Relaxation rate of a facilitated spin chain with a softened constraint

In equilibrium the sites of an infinite chain independently hold 0 or 1, with probabilities 1/2 and 1/2. Site i is redrawn at rate 1 if at least one of the sets {i − 1, i + 1, i + 2}, {i − 1, i + 1, i + 3} and {i − 1, i + 2, i + 3} holds only 1's, and at rate 1/10 otherwise. Bound the generator's gap Δ.

All bounds are rounded outwards (lower ones down, upper ones up). The percentage width comes from the printed bounds, as does the percentage after “at least”, which is rounded down.

Minus the generator is H = Σhᵢ, where hᵢ = g(1 − average over site i), and the rate g depends on the context, which is written with a dot for that site. Comparison with independent sites gives Δ ≥ 1/10.

On 2 free sites (in parentheses) between fixed ones, the nonzero blocks of H are
0(00,01,10,11)000 (and 5 more with this spectrum): [[2,−1,−1,0], [−1,2,0,−1], [−1,0,2,−1], [0,−1,−1,2]]/20, eigenvalues 0, 1/10 (×2), 1/5
0(00,01,10,11)011 (and 5 more with this spectrum): [[2,−1,−1,0], [−1,2,0,−1], [−1,0,11,−10], [0,−1,−10,11]]/20, characteristic polynomial x(10x − 1)(200x² − 240x + 31), eigenvalues 0, 1/10, (12 − √82)/20, (12 + √82)/20
1(00,01,10,11)011 (and 1 more with this spectrum): [[2,−1,−1,0], [−1,11,0,−10], [−1,0,11,−10], [0,−10,−10,20]]/20, characteristic polynomial x(20x − 11)(20x² − 33x + 4), eigenvalues 0, (33 − √769)/40, 11/20, (33 + √769)/40
1(00,01,10,11)110 (and 1 more with this spectrum): [[11,−1,−10,0], [−1,11,0,−10], [−10,0,20,−10], [0,−10,−10,20]]/20, characteristic polynomial x(x − 1)(20x² − 42x + 13), eigenvalues 0, (21 − √181)/20, 1, (21 + √181)/20

On 3 free sites, the slowest blocks of H are
0(000,001,010,011,100,101,110,111)000 (and 1 more with this spectrum): [[3,−1,−1,0,−1,0,0,0], [−1,3,0,−1,0,−1,0,0], [−1,0,3,−1,0,0,−1,0], [0,−1,−1,3,0,0,0,−1], [−1,0,0,0,3,−1,−1,0], [0,−1,0,0,−1,3,0,−1], [0,0,−1,0,−1,0,3,−1], [0,0,0,−1,0,−1,−1,3]]/20, eigenvalues 0, 1/10 (×3), 1/5 (×3), 3/10
0(000,001,010,011,100,101,110,111)010 (and 3 more with this spectrum): [[3,−1,−1,0,−1,0,0,0], [−1,3,0,−1,0,−1,0,0], [−1,0,3,−1,0,0,−1,0], [0,−1,−1,3,0,0,0,−1], [−1,0,0,0,3,−1,−1,0], [0,−1,0,0,−1,12,0,−10], [0,0,−1,0,−1,0,3,−1], [0,0,0,−1,0,−10,−1,12]]/20, characteristic polynomial x(10x − 1)²(5x − 1)²(400x³ − 600x² + 188x − 15), eigenvalues 0, 1/10 (×2), 0.127, 1/5 (×2), 0.268, …

Upper bounds. A test function Σₓe^(ikx)uₓ gives Δ ≤ f/S, its Dirichlet form over its variance, per site. Below, [w] is 1 where the string w occurs and 0 elsewhere. For u = [000] at k = 0, f sums probability × rate × |change|² over one direction of each move that contributes: 00(1→0)00 1/32 × 1/20 × 9; 00(1→0)01 1/32 × 1/20 × 4; 00(1→0)1 1/16 × 1/20 × 1; 10(1→0)00 1/32 × 1/20 × 4; 10(1→0)01 1/32 × 1/20 × 1; 1(1→0)00 1/16 × 1/20 × 1. S is the Fourier sum of the covariances at all distances. The best few distinct bounds from each length of string, with k the best multiple of π/2 or π/3 for each u:
u | mean | covariance at distance 0, 1, … | k | S | f | Δ ≤
[0] | 1/2 | 1/4 | 0 | 1/4 | 13/160 | 13/40
[00] | 1/4 | 3/16, 1/16 | 0 | 5/16 | 33/640 | 33/200
[01] | 1/4 | 3/16, −1/16 | π | 5/16 | 51/640 | 51/200
[000] | 1/8 | 7/64, 3/64, 1/64 | 0 | 15/64 | 11/320 | 11/75
[001] | 1/8 | 7/64, −1/64, −1/64 | π/2 | 9/64 | 23/640 | 23/90
[0000] | 1/16 | 15/256, 7/256, 3/256, 1/256 | 0 | 37/256 | 33/1280 | 33/185
[00000] | 1/32 | 31/1024, 15/1024, 7/1024, 3/1024, … | 0 | 83/1024 | 89/5120 | 89/415
[000001] | 1/64 | 63/4096, −1/4096, −1/4096, −1/4096, … | 0 | 53/4096 | 13/4096 | 13/53
Optimizing u on 2, 3, 7, 9 sites (2, 4, 64, 256 parameters, 0.6 s) gives Δ ≤ 0.165, 0.138, 0.1307, 0.1305 at k = 0.

Lower bounds. Let εₘ be the least nonzero level of m consecutive terms with the worst fixed boundary. Terms more than 3 apart commute, so their products are ≥ 0, and ‖h‖ ≤ 1. Squaring the block and adding its translates, as Knabe did, then gives Δ ≥ (mεₘ − 3²)/(m − 3), which no length below makes positive. More flexibly, a semidefinite program makes Σᵢⱼhᵢhⱼ/(m − |i − j|) − γΣhᵢ/m + Y⊗1 − 1⊗Y ≥ 0 on the block, where Y acts on the excited states of m − 1 terms, within each class of strings that they connect. Over all translates Y cancels and only distant products are missing, so H² ≥ γH and Δ ≥ γ.
m | largest matrix | εₘ ≥ | that boundary | unknowns in Y | γ | seconds
4 | 16 | 1/10 | 0…000 | 448 | 0.112 | 0.1
5 | 32 | 1/10 | 0…000 | 1920 | 0.1272 | 2
6 | 64 | 1/10 | 0…000 | – | not run | 0.04
7 | 128 | 0.099999 | 0…000 | – | not run | 0.1
8 | 256 | 0.099999 | 0…000 | – | not run | 0.6

What mattered at m = 5. Each version of that inequality is limited by a worst block state (uncertified), whose products at distance 0, 1, … add up to about the best γ, in units of its energy. With Y = 0 it has 55, 26, 2, 17, <1% of its energy on successive terms (averaged over degenerate states), whereas Y forces equal shares.
version | % of its energy in the leading contexts | products by distance | γ
Y = 0 | 1·011: 38, 1·010: 12, 1·111: 10, 1·000: 7, the rest: 33 | 0.552, −0.051, 0.038, −0.581, 0.0003 | none
no products beyond distance 3 | 0·001: 16, 0·000: 13, 0·011: 12, 0·010: 11, the rest: 48 | 0.176, −0.013, −0.007, −0.034 | 0.1226
full | 0·001: 18, 0·000: 15, 0·010: 12, 0·011: 12, the rest: 43 | 0.154, −0.004, −0.005, −0.019, 0.003 | 0.1272

So 0.1272 ≤ Δ ≤ 0.1305, a width of 2.5% of the upper bound. The level ε₈ ≤ 0.100001, with 40, ≈0, ≈0, ≈0, ≈0, ≈0, 20, 40% of its energy on successive terms (averaged over its degenerate states), lies at least 21% below Δ: the ends put it inside the bulk gap.